Weighted cluster bounds for the spinless t–V model on the chain at n = 1/2

Spinless fermions move on an infinite one-dimensional lattice. The bonds are j–(j+1). Each site has two bonds.

  H = Σ_bonds [−t T_ij + V q_i q_j],

with T_ij = c†_i c_j + h.c. and q_i = n_i − ½. Here t = 1 and V = 3. There are n = 1/2 fermions per site, and e is the ground-state energy per site. How well do clusters of 2 to 14 sites bound e from below?

Bounds are rounded outwards (lower ones down, upper ones up). Unless stated otherwise, gaps and percentages come from the printed numbers.

Single bonds. First write H as a sum of two-site operators h.
  1 per cell: h = −T_12 + 3 q_1 q_2. With N = 0 to 2 fermions the lowest levels are 0.75, −1.75 and 0.75.
The minima add, so e ≥ −1.75.

Upper bounds come from trial states. Uncorrelated sites, filled at random, have energy 0. A Hartree–Fock state in a doubled cell (densities that differ by up to 0.70 on equivalent sites) gives e ≤ −1.03053. Matrix-product states of bond dimension 16 and 40 give e ≤ −1.04680 and −1.04686. A gap is the distance from a lower bound to −1.04686, relative to the energy 1.04686 gained over the uncorrelated sites.

Anderson's clusters. Averaging a ground state over the lattice's symmetries keeps its energy and gives equivalent terms equal means. So if a cluster operator h has the same total coefficient, for each type of term, as one cell of H, then e = ⟨h⟩, which is at least the lowest level λ of h over all sectors of particle number. Particle–hole symmetry makes a chemical potential unnecessary. A cluster's means refer to the lowest state of h, or to a mixture if there are several. The table gives the lower bound on e when each total is shared equally, and when the shares are optimized.
row | sites | bonds | largest sector | equal weights | optimized | gap | seconds
(a) | 0 1 2 | 2 | 3 | −1.17540 | −1.17540 | 12% | <0.1
(b) | 0 1 2 3 | 3 | 6 | −1.26245 | −1.17540 | 12% | <0.1
(c) | 0 1 2 3 4 | 4 | 10 | −1.13397 | −1.10029 | 5.1% | <0.1
(d) | 0 1 2 3 4 5 | 5 | 20 | −1.17094 | −1.10029 | 5.1% | <0.1
(e) | 0 1 2 3 4 5 6 | 6 | 35 | −1.11278 | −1.07590 | 2.8% | <0.1
(f) | 0 1 2 3 4 5 6 7 | 7 | 70 | −1.13319 | −1.07589 | 2.8% | <0.1
(g) | 0 1 2 3 4 5 6 7 8 | 8 | 126 | −1.09987 | −1.06498 | 1.7% | 0.1
(h) | 0 1 2 3 4 5 6 7 8 9 | 9 | 252 | −1.11277 | −1.06497 | 1.7% | 0.3
(i) | 0 1 2 3 4 5 6 7 8 9 10 11 | 11 | 924 | −1.10003 | −1.05916 | 1.2% | 0.6
(j) | 0 1 2 3 4 5 6 7 8 9 10 11 12 13 | 13 | 3432 | −1.09134 | −1.05570 | 0.84% | 3
With equal weights (b), (d), (f), (h) and (i) each lose to some smaller cluster. Optimized, (e) with 7 sites beats every equal-weight row.

Number the sites as listed, from 1. Row (b) has bonds 12 23 34. Its optimized weights round to
  h = −0.41(T_12 + T_34)/2 − 0.59 T_23 + 1.94(q_1 q_2 + q_3 q_4)/2 + 1.06 q_2 q_3.
With 0, 1, 2, … fermions the lowest levels are about 0.75, −0.89, −1.175, −0.89, 0.75. The proved minimum gives e ≥ −1.17541. A separate certificate, not shown, has less rounded coefficients, and its own minimum over all particle numbers gives −1.17540.

Row (c) has bonds 12 23 34 45. Its optimized weights round to
  h = −0.35(T_12 + T_45)/2 − 0.65(T_23 + T_34)/2 + 0.91(q_1 q_2 + q_4 q_5)/2 + 2.09(q_2 q_3 + q_3 q_4)/2.
The levels are about 0.75, −0.64, −1.100, −1.100, −0.64, 0.75. The proved minimum gives e ≥ −1.10029.

Row (g) has bonds 12 23 34 45 56 67 78 89. In its certificate, h is the sum over rows of the coefficient times the average of the operators.
operators | equal share | mean at equal shares (uncertified) | optimized coefficient, rounded
T_ij, total −1:
  T_12, T_89 | 1/4 | 0.79 | −0.09
  T_23, T_78 | 1/4 | 0.39 | −0.19
  T_34, T_67 | 1/4 | 0.60 | −0.33
  T_45, T_56 | 1/4 | 0.50 | −0.39
q_i q_j, total 3:
  q_1 q_2, q_8 q_9 | 1/4 | −0.22 | 0.18
  q_2 q_3, q_7 q_8 | 1/4 | −0.13 | 0.64
  q_3 q_4, q_6 q_7 | 1/4 | −0.19 | 0.95
  q_4 q_5, q_5 q_6 | 1/4 | −0.16 | 1.23
The levels are about 0.75, −0.13, −0.69, −0.97, −1.065, −1.065, −0.97, −0.69, −0.13, 0.75. The proved minimum gives e ≥ −1.06501. A separate certificate with less rounded coefficients gives −1.06498. Equal weights let ⟨T_12⟩ exceed ⟨T_23⟩ by 0.40, and the optimum brings both to about 0.55.

Reweighting (g) gains 0.03489, or 66% of its gap at equal weights. By the unrounded bounds of separate runs, reweighting only T_ij gives 68% of that gain and only q_i q_j gives 65%.

The gap 0.01812 of (g) splits among the terms of H by the difference of their uncertified means:
term | coefficient per site | mean in the bound | in the best trial state | part of the gap
T_ij | −1 | 0.54535 | 0.52328 | 0.0221
q_i q_j | 3 | −0.17321 | −0.17453 | −0.0040

Result: −1.05570 ≤ e ≤ −1.04686, a gap of 0.84%. The lower bound comes from row (j), by a separate certificate that is not shown. The best mean-field energy found, −1.03053, is too high by 0.01633 to 0.02517.